Anisotropic Rabi model: which of two sectors lies lower

A doublet (σz = ±1, σ₊ = σ₋† = |↑⟩⟨↓|) couples to an untruncated oscillator a. In units of a's quantum,
H = a†a + σz + 1.5(aσ₊ + a†σ₋) + 0.4(a†σ₊ + aσ₋).
E₁ is the lowest energy among the states that H connects to |0,↓⟩ (no quanta), and E₂ the same for |0,↑⟩. Enclose E₂ − E₁.

Bounds are rounded outwards (lower ones down, upper ones up), and pivots are rounded down. Gaps come from the printed numbers.

First sector. aσ₊ annihilates |0,↓⟩, and a†σ₊ and a†σ₋ alternately generate |0,↓⟩, |1,↑⟩, |2,↓⟩, |3,↑⟩, |4,↓⟩, …. In this chain d(n) = ⟨n|H|n⟩ and β(n) = ⟨n−1|H|n⟩², counting sites from 0.
|2j,↓⟩: d(2j) = 2j − 1, β(2j) = 2.25(2j).
|2j+1,↑⟩: d(2j+1) = (2j+1) + 1 = 2j + 2, β(2j+1) = 0.16(2j+1).
Thus d = −1, 2, 1, 4, 3, 6, 5, 8, … and β = 0, 0.16, 4.5, 0.48, 9, 0.8, 13.5, 1.12, ….

Second sector. aσ₋ annihilates |0,↑⟩, and a†σ₋ and a†σ₊ alternately generate |0,↑⟩, |1,↓⟩, |2,↑⟩, |3,↓⟩, |4,↑⟩, ….
|2j,↑⟩: d(2j) = 2j + 1, β(2j) = 0.16(2j).
|2j+1,↓⟩: d(2j+1) = (2j+1) − 1 = 2j, β(2j+1) = 2.25(2j+1).
Thus d = 1, 0, 3, 2, 5, 4, 7, 6, … and β = 0, 2.25, 0.32, 6.75, 0.64, 11.25, 0.96, 15.75, ….

In the second sector, ψ = (34, −50, 14, −12, 2, −2) has Σψ² = 4004 and Σdψ² = 1156 + 588 + 288 + 20 + 16 = 2068, and the links subtract 2(1700√2.25 + 700√0.32 + 168√6.75 + 24√0.64 + 4√11.25) ≥ 6830.1, so ⟨H⟩ ≤ (2068 − 6830.1)/4004 ≤ −1.189. For any weight q > 0, a link can lower the energy by at most qψ(n)² + (β/q)ψ(n−1)², by a completed square. So H ≥ diag R, with R(n) = d(n) − q(n) − β(n+1)/q(n+1) and q(0) = 0. In the first sector, q(2j) = 0.9(2j) and q(2j+1) = 0.8(2j+1) give
R(2j) = 2j − 1 − 0.9(2j) − 0.2 = 0.2j − 1.2,
R(2j+1) = 2j + 2 − 0.8(2j+1) − 2.5 = 0.4j − 1.3.
Beyond site 5, R(n) ≥ R(6) = −0.6 ≥ x = −1.173, so there the pivots of H − x, eliminated inwards by p(n) = d(n) − x − β(n+1)/p(n+1), are at least q(n). From q(6) = 5.4, rounding down:
p(5): 7.173 − 13.5/5.4 → 4.673
p(4): 4.173 − 0.8/4.673 → 4.001
p(3): 5.173 − 9/4.001 → 2.923
p(2): 2.173 − 0.48/2.923 → 2.008
p(1): 3.173 − 4.5/2.008 → 0.931
p(0): 0.173 − 0.16/0.931 → 0.001
All are positive, so E₁ ≥ −1.173 > −1.189 ≥ E₂.

Conversely, for E₁, ψ = (50, −21, 23, −5, 4) has Σψ² = 3511 and Σdψ² = −2500 + 882 + 529 + 100 + 48 = −941, and the links subtract 2(1050√0.16 + 483√4.5 + 115√0.48 + 20√9) ≥ 3168.5, so ⟨H⟩ ≤ (−941 − 3168.5)/3511 ≤ −1.17. For E₂, q(2j) = 0.8(2j) and q(2j+1) = 0.9(2j+1) give
R(2j) = 2j + 1 − 0.8(2j) − 2.5 = 0.4j − 1.5,
R(2j+1) = 2j − 0.9(2j+1) − 0.2 = 0.2j − 1.1.
Beyond site 5, R(n) ≥ R(7) = −0.5 ≥ x = −1.192, and from q(6) = 4.8:
p(5): 5.192 − 0.96/4.8 → 4.992
p(4): 6.192 − 11.25/4.992 → 3.938
p(3): 3.192 − 0.64/3.938 → 3.029
p(2): 4.192 − 6.75/3.029 → 1.963
p(1): 1.192 − 0.32/1.963 → 1.028
p(0): 2.192 − 2.25/1.028 → 0.003
Hence 0.016 ≤ E₁ − E₂ ≤ −1.17 + 1.192 = 0.022.

With more digits, and the two gaps' sum relative to the splitting of about 0.0185:
last site kept | E₁ | E₂ | both gaps/splitting | decided | time
1 | [−1.23, −1.05] | [−1.22, −1.08] | 17 | no | 7 ms
2 | [−1.178, −1.151] | [−1.207, −1.132] | 5.5 | no | 6 ms
4 | [−1.17208, −1.17120] | [−1.1909, −1.1882] | 0.19 | yes | 6 ms
6 | [−1.171902, −1.171890] | [−1.190370, −1.190334] | 0.0026 | yes | 6 ms
8 | [−1.171899558, −1.171899484] | [−1.19036485, −1.19036460] | 1.8e-5 | yes | 7 ms
So −0.01846537 ≤ E₂ − E₁ ≤ −0.01846504 from the last row, against 1 without the coupling. Comparing only the upper bounds gives the wrong order when the chains are cut after site 2. The last row's upper states have ⟨a†a⟩ ≈ 0.468 and ⟨σz⟩ ≈ −0.721, against ⟨a†a⟩ ≈ 0.845 and ⟨σz⟩ ≈ −0.314 (uncertified).

With the couplings scaled by λ:
λ | E₂ − E₁
0.25 | [0.872, 0.873]
0.5 | [0.591, 0.592]
0.75 | [0.266, 0.267]
1 | [−0.0185, −0.0184]
1.25 | [−0.0828, −0.0827]
1.5 | [−0.0318, −0.0317]
2 | [0.000238, 0.000239]
Both levels are continuous in λ, so they cross between λ = 0.75 and 1, and again between 1.5 and 2.